Charge transfer with five strictly correlated electrons on 9 sites of a square lattice

A finite lattice model has five electrons, at most one per site. The sites are A (1,0), B (2,0), C (0,1), D (1,1), E (2,1), F (0,2), G (2,2), H (1,3), J (2,3):

    A B
  C D E
  F   G
    H J

The screened pair energy 200 exp(−r/2)/r is rounded to w = 121, 70, 37, 29, 17, 15, 13 at squared distances r² = 1, 2, 4, 5, 8, 9, 10. For 0 ≤ x ≤ 0.8 the mean occupations are ρ = A 0.5, B 1 − x, C 0.2 + x, D 0.4, E 0.6, F 0.2 + x, G 0.6, H 0.5, J 1 − x. A plan is a mixture of configurations (lists of occupied sites) with these means, and V(x) is the least mean repulsion of any plan.

The pair energies are
    B  C   D   E   F   G  H   J
A 121 70 121  70  29  29 15  13
B     29  70 121  17  37 13  15
C        121  37 121  29 29  17
D            121  70  70 37  29
E                 29 121 29  37
F                     37 70  29
G                        70 121
H                           121

Lower bounds. For a potential u on the sites, let c be the least of repulsion minus summed u over the 126 configurations. Averaging over a plan gives V(x) ≥ c + Σ u_i ρ_i(x), a line of slope u_C + u_F − u_B − u_J. Each u below is optimal at the stated x, and a configuration that attains c is in brackets.
1. At x = 0, u = (140, 160, 33, 178, 223, 0, 213, 97, 146) has c = 481 − 692 = −211 (ABCGJ) and Σuρ = 763.9 − 273x, so V ≥ 552.9 − 273x.
2. At x = 0.8, u = (53, 0, 163, 208, 126, 149, 126, 53, 6) has c = 572 − 617 = −45 (ACEFG) and Σuρ = 355.8 + 306x, so V ≥ 310.8 + 306x.
3. Lines 1 and 2 cross at x ≈ 0.42, where u = (51, 51, 28, 114, 108, 14, 65, 0, 4) has c = 442 − 195 = 247 (ABCGH) and Σuρ = 238.3 − 13x, so V ≥ 485.3 − 13x.
4. Lines 1 and 3 cross at x = 0.26, where u = (131, 141, 43, 188, 202, 0, 159, 55, 98) has c = 481 − 572 = −91 (ABCGJ) and Σuρ = 632.4 − 196x, so V ≥ 541.4 − 196x.
5. Lines 2 and 3 cross at x ≈ 0.55, where u = (0, 0, 87, 130, 124, 73, 124, 0, 4) has c = 572 − 408 = 164 (ACEFG) and Σuρ = 236.8 + 156x, so V ≥ 400.8 + 156x.
6. Lines 1 and 4 cross at x ≈ 0.15, where u = (131, 147, 33, 178, 210, 0, 177, 65, 110) has c = 481 − 598 = −117 (ABCGJ) and Σuρ = 665 − 224x, so V ≥ 548 − 224x.
7. Lines 3 and 4 cross at x ≈ 0.31, where u = (41, 51, 12, 98, 108, 4, 65, 0, 4) has c = 442 − 169 = 273 (ABCGH) and Σuρ = 221.7 − 39x, so V ≥ 494.7 − 39x.
8. Lines 4 and 6 cross at x ≈ 0.24, where u = (131, 141, 33, 178, 202, 0, 169, 65, 108) has c = 481 − 582 = −101 (ABCGJ) and Σuρ = 647.4 − 216x, so V ≥ 546.4 − 216x.
9. Lines 4 and 7 cross at x ≈ 0.30, where u = (127, 137, 43, 184, 194, 0, 151, 51, 90) has c = 442 − 509 = −67 (ABCGH) and Σuρ = 605.2 − 184x, so V ≥ 538.2 − 184x.
10. Lines 3 and 7 cross at x ≈ 0.36, where u = (51, 51, 22, 108, 108, 14, 65, 0, 4) has c = 442 − 189 = 253 (ABCGH) and Σuρ = 234.7 − 19x, so V ≥ 487.7 − 19x.

Upper bounds. At both ends, and wherever the highest line changes, a plan attains it:
x = 0: 0.2 ABEHJ + 0.2 ABFGJ + 0.2 BCEGJ + 0.2 BDEHJ + 0.1 ABDGJ + 0.1 BDGHJ costs 0.2·555 + 0.2·448 + 0.2·564 + 0.2·593 + 0.1·626 + 0.1·583 = 552.9.
Lines 1 and 6, x = 4.9/49 = 0.1: 0.4 BDEHJ + 0.3 ABFGJ + 0.1 ABCGJ + 0.1 ACEGJ + 0.1 BCEGH costs 0.4·593 + 0.3·448 + 0.1·481 + 0.1·544 + 0.1·515 = 525.6.
Lines 6 and 8, x = 1.6/8 = 0.2: 0.2 ACEGH + 0.2 BDEHJ + 0.2 BDFGJ + 0.1 ABCGJ + 0.1 ABEFJ + 0.1 ABFGJ + 0.1 BCEHJ costs 0.2·499 + 0.2·593 + 0.2·495 + 0.1·481 + 0.1·481 + 0.1·448 + 0.1·448 = 503.2.
Lines 8 and 4, x = 5/20 = 0.25: 0.3 BDFGJ + 0.2 ACEGH + 0.15 ABEFJ + 0.15 BCEHJ + 0.05 ABCGJ + 0.05 ABDGH + 0.05 ACEHJ + 0.05 BDEHJ costs 0.3·495 + 0.2·499 + 0.15·481 + 0.15·448 + 0.05·481 + 0.05·583 + 0.05·438 + 0.05·593 = 492.4.
Lines 4 and 9, x = 3.2/12 = 4/15: 0.3 BDFGJ + 0.2 ACEGH + 1/6 ABEFJ + 1/6 BCEHJ + 1/15 ABDGH + 1/15 ACEHJ + 1/30 BCDGJ costs 0.3·495 + 0.2·499 + (1/6)·481 + (1/6)·448 + (1/15)·583 + (1/15)·438 + (1/30)·538 = 7337/15.
Lines 9 and 7, x = 43.5/145 = 0.3: 0.3 BDFGJ + 0.2 ACEGH + 0.1 ABCGH + 0.1 ABEFJ + 0.1 ACEHJ + 0.1 BCEHJ + 0.1 BDEFJ costs 0.3·495 + 0.2·499 + 0.1·442 + 0.1·481 + 0.1·438 + 0.1·448 + 0.1·538 = 483.
Lines 7 and 10, x = 7/20 = 0.35: 0.25 BDFGJ + 0.2 ACEGH + 0.15 ACEHJ + 0.1 ABCGH + 0.1 BCEFJ + 0.1 BDEFJ + 0.05 ABEFJ + 0.05 BDFGH costs 0.25·495 + 0.2·499 + 0.15·438 + 0.1·442 + 0.1·452 + 0.1·538 + 0.05·481 + 0.05·491 = 481.05.
Lines 10 and 3, x = 2.4/6 = 0.4: 0.2 ACEGH + 0.2 BDFGJ + 0.1 ABCGH + 0.1 ACEFJ + 0.1 ACEHJ + 0.1 BCEFJ + 0.1 BDEFJ + 0.1 BDFGH costs 0.2·499 + 0.2·495 + 0.1·442 + 0.1·452 + 0.1·438 + 0.1·452 + 0.1·538 + 0.1·491 = 480.1.
Lines 3 and 5, x = 84.5/169 = 0.5: 0.3 ACEFJ + 0.2 ACEGH + 0.2 BDFGH + 0.1 BCDGH + 0.1 BCEFJ + 0.1 BDFGJ costs 0.3·452 + 0.2·499 + 0.2·491 + 0.1·505 + 0.1·452 + 0.1·495 = 478.8.
Lines 5 and 2, x = 90/150 = 0.6: 0.4 ACEFJ + 0.2 BCDGH + 0.2 BDFGH + 0.1 ACEFG + 0.1 CEFGH costs 0.4·452 + 0.2·505 + 0.2·491 + 0.1·572 + 0.1·572 = 494.4.
x = 0.8: 0.2 ACEFH + 0.2 ACEFJ + 0.2 BCDFG + 0.2 CDFGH + 0.1 ACEFG + 0.1 CEFGH costs 0.2·499 + 0.2·452 + 0.2·601 + 0.2·654 + 0.1·572 + 0.1·572 = 555.6.
Mixing neighbouring plans attains it in between, so V is exact throughout. Its greatest sag below its end-to-end chord is 75.79, and relative to that the largest gap was 54% with 2 lines, 11% with 3, 10% with 4, 3.2% with 5, 1.9% with 6, 0.49% with 7 or 8 and 0.30% with 9.

At a kink two potentials are optimal, so their difference stops a combination of counts n from fluctuating:
x | slope | in every optimal plan
0.1 | −273 → −224 | 36n(GJ) + 32n(H) + 13n(BE) + 9n(A) = 94, and also n(ABE) = 2
0.2 | −224 → −216 | 4n(EG) + 3n(B) + n(J) = 8, and also n(BEG) = 2
0.25 | −216 → −196 | n(CD) − n(GHJ) = −1
4/15 | −196 → −184 | n(CF) − n(EGJ) = −1
0.3 | −184 → −39 | 18n(F) + 11n(C) + 7n(H) = 18, and also n(CF) = 1
0.35 | −39 → −19 | n(ACDF) = 2
0.4 | −19 → −13 | n(CD) = 1
0.5 | −13 → 156 | 110n(AB) + 59n(HJ) + 43n(DE) = 212, and also n(AB) = 1
0.6 | 156 → 306 | 76n(D) + 74n(CF) + 51n(AH) − 2n(B) = 199, and also n(BE) = 1
For any bias b between −13 and 156, V(x) − bx is least at x = 0.5.